Exactly solvable pieces for the SU(3) Heisenberg model on a bond-depleted body-centred cubic lattice, J = (1, 1/2, 1, 1)

SU(3) spins, each with three colours, sit on an infinite body-centred cubic lattice with 1/5 of its bonds removed. Its 3D cell has five sites (A1 to A4, B), and A2(−1,0,0) is A2 shifted by (−1,0,0) cells. Each cell's 16 bonds form four symmetry classes:
class 1, J₁ = 1: A1–A2, A1–A2(−1,0,0), A3–A4, A3–A4(1,0,0) (making chains)
class 2, J₂ = 1/2: A1–A3, A1–A4(0,−1,0), A2–A3(−1,0,−1), A2–A4(1,−1,−1) (making chains)
class 3, J₃ = 1: A1–A3(−1,0,0), A1–A4(1,−1,0), A2–A3(0,0,−1), A2–A4(0,−1,−1) (making chains)
class 4, J₄ = 1: A1–B(0,−1,0), A2–B, A3–B, A4–B(0,0,1) (making four-arm stars)
H = Σ J Pᵢⱼ counts each bond once, and Pᵢⱼ swaps two sites' colours. Bound the ground-state energy per site, e.

Decimal bounds are rounded outwards (lower ones down, upper ones up). Gaps and percentages come from the printed numbers.

Let pₖ be the mean of ⟨P⟩ over class k. The classes have 4/5, 4/5, 4/5 and 4/5 bonds per site, so e = (4/5)p₁ + (2/5)p₂ + (4/5)p₃ + (4/5)p₄. An operator inequality on a small piece, averaged over its symmetry copies, constrains p₁, p₂, p₃ and p₄ in any state. Minimizing e under such constraints gives a lower bound. A piece's sites are numbered as listed. The sum C of all swaps within a set equals Σ (column − row) over the boxes of its Young diagram, which has at most three rows, and subsets' diagrams combine by the Littlewood–Richardson rule. Diagrams are given by row lengths, in the order of the C terms.

Single bonds allow −1 ≤ p₁, p₂, p₃, p₄ ≤ 1, so e ≥ −14/5, with the optimum p = (−1, −1, −1, −1).

Stars.
(a) On the four-arm star {B, A2, A3, A1(0,1,0), A4(0,0,−1)}, P₁₂+P₁₃+P₁₄+P₁₅ = C(1…5) − C(2…5) has minimum −2, at [2,2,1] [2,2] (C = −2, 0) and [3,1,1] [3,1] (C = 0, 2), and next −1, at [4,1] [4] (C = 5, 6). Its four bonds of class 4 give 4p₄ ≥ −2, which the last optimum's −4 violates.
(b) On the five-arm star {A1, A2, A2(−1,0,0), A3(−1,0,0), B(0,−1,0), A4(1,−1,0)}, P₁₂+P₁₃+P₁₄+P₁₅+P₁₆ = C(1…6) − C(2…6) has minimum −2, at [3,2,1] [3,2] (C = 0, 2) and [4,1,1] [4,1] (C = 3, 5), and next −1, for example at [2³] [2,2,1] (C = −3, −2). Its bonds 1–2, 1–3 (class 1), 1–4, 1–6 (class 3) and 1–5 (class 4) give 2p₁ + 2p₃ + p₄ ≥ −2, which the last optimum's −5 violates.
(c) On the seven-arm star {A1, A2, A3, A2(−1,0,0), A3(−1,0,0), A4(0,−1,0), B(0,−1,0), A4(1,−1,0)}, P₁₂+P₁₃+P₁₄+P₁₅+P₁₆+P₁₇+P₁₈ = C(1…8) − C(2…8) has minimum −2, at [4,3,1] [4,3] (C = 4, 6), [5,2,1] [5,2] (C = 7, 9) and [6,1,1] [6,1] (C = 12, 14), and next −1. Its bonds 1–2, 1–4 (class 1), 1–3, 1–6 (class 2), 1–5, 1–8 (class 3) and 1–7 (class 4) give 2p₁ + 2p₂ + 2p₃ + p₄ ≥ −2, which the last optimum's −7 violates.
By (a), (b) and (c), e = (1/10)(4p₄) + (1/5)(2p₁ + 2p₃ + p₄) + (1/5)(2p₁ + 2p₂ + 2p₃ + p₄) ≥ −1/5 − 2/5 − 2/5 = −1, now at p = (0, 0, −3/4, −1/2).

Complete multipartite pieces.
(d) On the square {A1, A4, A3, A3(−1,0,0)} (opposite corners first), P₁₃+P₁₄+P₂₃+P₂₄ = C(1…4) − C(3,4) − C(1,2) has minimum −2, at [2,1,1] [2] [1,1] (C = −2, 1, −1) and [2,2] [2] [2] (C = 0, 1, 1), up to swapping like groups of sites, and next 0, for example at [2,1,1] [1,1] [1,1] (C = −2, −1, −1). Its bonds 2–3, 2–4 (class 1), 1–3 (class 2) and 1–4 (class 3) give 2p₁ + p₂ + p₃ ≥ −2, which the last optimum's −3/4 satisfies.
They gain nothing, as p = (0, 0, −3/4, −1/2) still satisfies all 6 inequalities kept for these pieces. The others aren't listed here.

Trial states give upper bounds.
A group of n sites, antisymmetrized in n colours, has P = −1 inside. Between groups of n and m sites with s colours in common, ⟨P⟩ = s/(nm).
Colour {A1, A4(1,−1,0)} with 1,2, {A2, A4(0,−1,−1)} with 2,3, {A3, B} with 1,3, {A1(0,0,1)} with 1, {A2(0,0,1), B(0,0,1)} with 2,3, {A3(0,0,1), A4(0,0,1)} with 2,3, {A1(0,0,2), B(0,−1,2)} with 2,3, {A2(0,0,2)} with 1 and {A3(0,0,2)} with 1, and repeat by (1,0,3), (1,0,0) and (0,1,0). Then p₁ = (−1 + 6 × 0 + 4 × 1/4 + 1/2)/12 = 1/24, p₂ = (6 × 0 + 3 × 1/4 + 3 × 1/2)/12 = 3/16, p₃ = (2 × (−1) + 6 × 0 + 3 × 1/4 + 1/2)/12 = −1/16 and p₄ = (3 × (−1) + 3 × 0 + 4 × 1/4 + 2 × 1/2)/12 = −1/12, so e ≤ −1/120 < −0.0083.
Colour {A1, A2(−1,0,0), A4(−1,−1,−1)} with 1,2,3, {A2, B, A1(0,1,0)} with 1,2,3, {A3, A3(1,0,0), A4(1,0,0)} with 1,2,3, {A4, A3(−1,0,0), B(0,0,1)} with 1,2,3 and {A1(0,0,1), A2(0,0,1), B(0,−1,1)} with 1,2,3, and repeat by (2,0,1), (1,1,0) and (1,0,−1). Then p₁ = (5 × (−1) + 7 × 1/3)/12 = −2/9, p₂ = 1/3, p₃ = (−1 + 11 × 1/3)/12 = 2/9 and p₄ = (4 × (−1) + 8 × 1/3)/12 = −1/9, so e ≤ 2/45 < 0.0445.
Random colours have e = 14/15, and the first state gains 113/120 on that.

Each row keeps the pieces above it, except in the last column. Gaps run from the exact fractions above to the −1/120 of the first state, relative to that gain.
pieces added | inequalities kept for these pieces (the strongest for each left side) | e ≥ | gap | e ≥ from these and single bonds
single bonds | 8 | −2.8000 | 296% | −2.8000
stars | 37 | −1.0000 | 105% | −1.0000
complete multipartite pieces | 6 | −1.0000 | 105% | −1.4000
The last column also rests on:
  2p₂ + 2p₃ ≥ −2, from equal weights on the square {A1, A1(1,0,0), A3, A4(1,−1,0)} (opposite corners first)
  p₁ + p₃ + 2p₄ ≥ −2, from equal weights on the square {A1, A3(0,−1,0), B(0,−1,0), A4(1,−1,0)} (opposite corners first)
  for complete multipartite pieces, e = (1/5)(2p₁ + p₂ + p₃) + (1/10)(2p₂ + 2p₃) + (2/5)(p₁ + p₃ + 2p₄) ≥ −2/5 − 1/5 − 4/5 = −7/5
Of the inequalities kept in all rows together, 37 aren't printed above, as no bound in the table needs them.

So −1.0000 ≤ e ≤ −0.0083. The first state leaves slack 5/3 in (a), 15/8 in (b) and 9/4 in (c). Multiplied by 1/10, 1/5 and 1/5, that is 17%, 38% and 45% of the gap of 119/120. With e ≤ −1/120, single bonds and the lettered inequalities force p₄ ≥ −0.500.

With unweighted pieces alone, the bound depends on the number of colours as follows:
colours | inequalities that decide | e ≥
2 | 4p₄ ≥ −1 (four-arm star); 2p₁ + 2p₃ + p₄ ≥ −1 (five-arm star); 2p₁ + 2p₂ + 2p₃ + p₄ ≥ −1 (seven-arm star) | −1/2
3 | 4p₄ ≥ −2 (four-arm star); 2p₁ + 2p₃ + p₄ ≥ −2 (five-arm star); 2p₁ + 2p₂ + 2p₃ + p₄ ≥ −2 (seven-arm star) | −1
4 | 4p₄ ≥ −3 (four-arm star); 2p₁ + 2p₃ + p₄ ≥ −3 (five-arm star); 2p₁ + 2p₂ + 2p₃ + p₄ ≥ −3 (seven-arm star) | −3/2
5 | p₄ ≥ −1 (bond); 2p₁ + 2p₃ + p₄ ≥ −4 (five-arm star); 2p₁ + 2p₂ + 2p₃ + p₄ ≥ −4 (seven-arm star) | −2
6 | p₁ ≥ −1 (bond); p₃ ≥ −1 (bond); p₄ ≥ −1 (bond); 2p₁ + 2p₂ + 2p₃ + p₄ ≥ −5 (seven-arm star) | −12/5
8 | p₁ ≥ −1 (bond); p₂ ≥ −1 (bond); p₃ ≥ −1 (bond); p₄ ≥ −1 (bond) | −14/5